Density-matrix conditions for an 11-site piece of the triangular lattice in the Hubbard model

The sites, with one orbital each, lie on a triangular grid:

   1
 2   3   4   5   6
   7   8       9
    10  11

The 17 nearest-neighbour bonds are 1–2–3–4–5–6, 7–8, 10–11, 1–3, 2–7, 3–7, 3–8, 4–8, 5–9, 6–9, 7–10, 8–10 and 8–11. The Hamiltonian is H = −t Σ hᵢⱼ + U Σ nᵢ↑nᵢ↓, where hᵢⱼ = Σσ (c†ᵢσ cⱼσ + h.c.) hops along a bond. Here t = 1 and U = 12, so energies are in units of t.

We bound E₀, the lowest energy of this finite lattice model with nine electrons and any spin, by minimizing ⟨H⟩ under conditions that every two-electron density matrix obeys. The dual solutions are verified in interval arithmetic.

Bounds are rounded outwards (lower ones down, upper ones up). Gaps, gains and their percentages come from the printed numbers.

The one-electron levels are −3.628, −2.152, −1.732, −0.726, 0, 0.772, 1 (twice), 1.630, 1.732 and 2.104, so nine free electrons leave an open shell, with one in the orbital at 0. The best determinant found gives E₀ ≤ −5.538 and a Lanczos vector of spin 1/2 over 152,460 determinants gives E₀ ≤ −8.007, a correlation energy of 2.469.

Averaged over spin rotations and the four permutations of the sites that preserve H, the one- and two-electron density matrices have 1495 distinct entries, which fix ⟨H⟩ and are tied by ⟨Σnᵢ⟩ = 9 and ⟨c†c(Σnᵢ − 9)⟩ = 0. Condition D asks for ⟨A†A⟩ ≥ 0 for every combination A of products cc, which gives blocks of 66 singlet and 55 triplet pairs. Alone, it lets all 36 electron pairs take the ground state of two electrons with the one-body terms divided by 8. That energy is at least −0.7744 for a singlet and −0.7225 for a triplet, so E₀ ≥ 36×(−0.7744) = −27.8784. This puts 7.84 electrons in one orbital.

Q does the same for c†c†, and G for c†c less a constant, with 121 charge and 121 spin operators. T1 and T2 ask for ⟨A†A + AA†⟩ ≥ 0 with A made of ccc or of c†cc, in which three-electron terms cancel. Here their terms lie on at most two sites or on one of the 28 connected triples. Symmetry splits the blocks further.

conditions | largest block | seconds | E₀ ≥ | gap/correlation energy
DQ | 35 | 2.4 | −13.382 | 218%
DG | 59 | 3.8 | −10.257 | 91%
DQG | 59 | 5.7 | −9.882 | 76%
DQG + T1 | 80 | 6.2 | −9.336 | 54%
DQG + T2 terms within a bond | 61 | 4.9 | −9.615 | 65%
DQG + T2 terms on any two sites | 163 | 6.5 | −9.152 | 46%
DQG + T1 + T2 | 247 | 18 | −8.788 | 32%
DQG at Sᶻ = ½, without the spin average | 117 | 58 | −9.773 | 72%

The optima found violate the missing conditions by these lowest eigenvalues, for A with a unit vector of coefficients over distinct products of spin orbitals.

optimum | Q (singlet, triplet) | G (charge, spin) | T1 (spin ½, 3/2) | T2 (spin ½, 3/2)
D | −3.2, −3.2 | −6.2, −27 | −3.1, −2.8 | −20, −20
DQ | imposed | −0.54, −0.75 | −0.14, −0.073 | −0.74, −0.74
DG | −0.052, ≥ 0 | imposed | −0.072, −0.022 | −0.10, −0.054
DQG | imposed | imposed | −0.063, −0.011 | −0.096, −0.057
DQG + T1 | imposed | imposed | imposed | −0.058, −0.052

A most violated T2 operator at the DQG optimum has 1%, 77% and 22% of its weight on one, two and three sites. Of the 1.094 that T1 and T2 gain together, T1 alone brings 50% and T2 within bonds 24%. Taking one block out of DQG lowers its unrounded bound by 4.186 for D's singlets, 0.781 for G's spin block, 0.374 for Q's singlets, 0.065 for G's charge block and 0.028 for D's triplets, and by under 0.001 for Q's triplets. Some of the uncertified optimal moments compare with the symmetry-averaged trial state's as follows.

moment | DQ | DQG | all five | trial state
⟨n₁⟩ | 0.840 | 0.875 | 0.891 | 0.906
⟨n₂⟩ | 0.809 | 0.819 | 0.827 | 0.860
⟨n₃⟩ | 0.810 | 0.764 | 0.745 | 0.724
⟨n₄⟩ | 0.856 | 0.835 | 0.846 | 0.841
⟨n₅⟩ | 0.807 | 0.794 | 0.769 | 0.728
⟨n₁↑n₁↓⟩ | 0.003 | 0.008 | 0.011 | 0.013
⟨n₂↑n₂↓⟩ | 0.004 | 0.010 | 0.015 | 0.018
⟨n₃↑n₃↓⟩ | 0.004 | 0.013 | 0.020 | 0.023
⟨n₄↑n₄↓⟩ | 0.007 | 0.010 | 0.017 | 0.022
⟨n₅↑n₅↓⟩ | 0.003 | 0.010 | 0.018 | 0.016
⟨h₁₂⟩ | 1.054 | 0.718 | 0.636 | 0.649
⟨h₁₃⟩ | 0.747 | 0.624 | 0.577 | 0.519
⟨h₂₃⟩ | 0.755 | 0.684 | 0.675 | 0.590
⟨h₂₇⟩ | 0.769 | 0.611 | 0.578 | 0.470
⟨h₃₄⟩ | 0.839 | 0.638 | 0.646 | 0.661
⟨S₁·S₂⟩ | −0.716 | −0.292 | −0.291 | −0.410
⟨S₁·S₃⟩ | −0.337 | −0.170 | −0.142 | −0.103
⟨S₂·S₃⟩ | −0.317 | −0.149 | −0.147 | −0.069
⟨S₂·S₇⟩ | −0.387 | −0.158 | −0.164 | −0.199
natural occupation 4 | 1.717 | 1.262 | 1.231 | 1.415
natural occupation 5 | 0.838 | 0.974 | 0.959 | 0.990
natural occupation 6 | 0.149 | 0.394 | 0.473 | 0.502

As U varies, the first three rungs give these lower bounds.

U | best determinant | trial spin | E₀ ≤ | DQ | DG | DQG | last gap/correlation energy
−4 | −24.311 | 1/2 | −25.956 | −145.575 | −27.389 | −27.255 | 79%
1 | −14.692 | 1/2 | −14.815 | −15.326 | −14.883 | −14.873 | 47%
2 | −12.949 | 1/2 | −13.420 | −14.736 | −13.660 | −13.624 | 43%
4 | −9.849 | 1/2 | −11.338 | −14.116 | −12.079 | −11.973 | 43%
8 | −6.769 | 1/2 | −9.079 | −13.602 | −10.755 | −10.507 | 62%
16 | −4.963 | 1/2 | −7.403 | −13.260 | −10.001 | −9.544 | 88%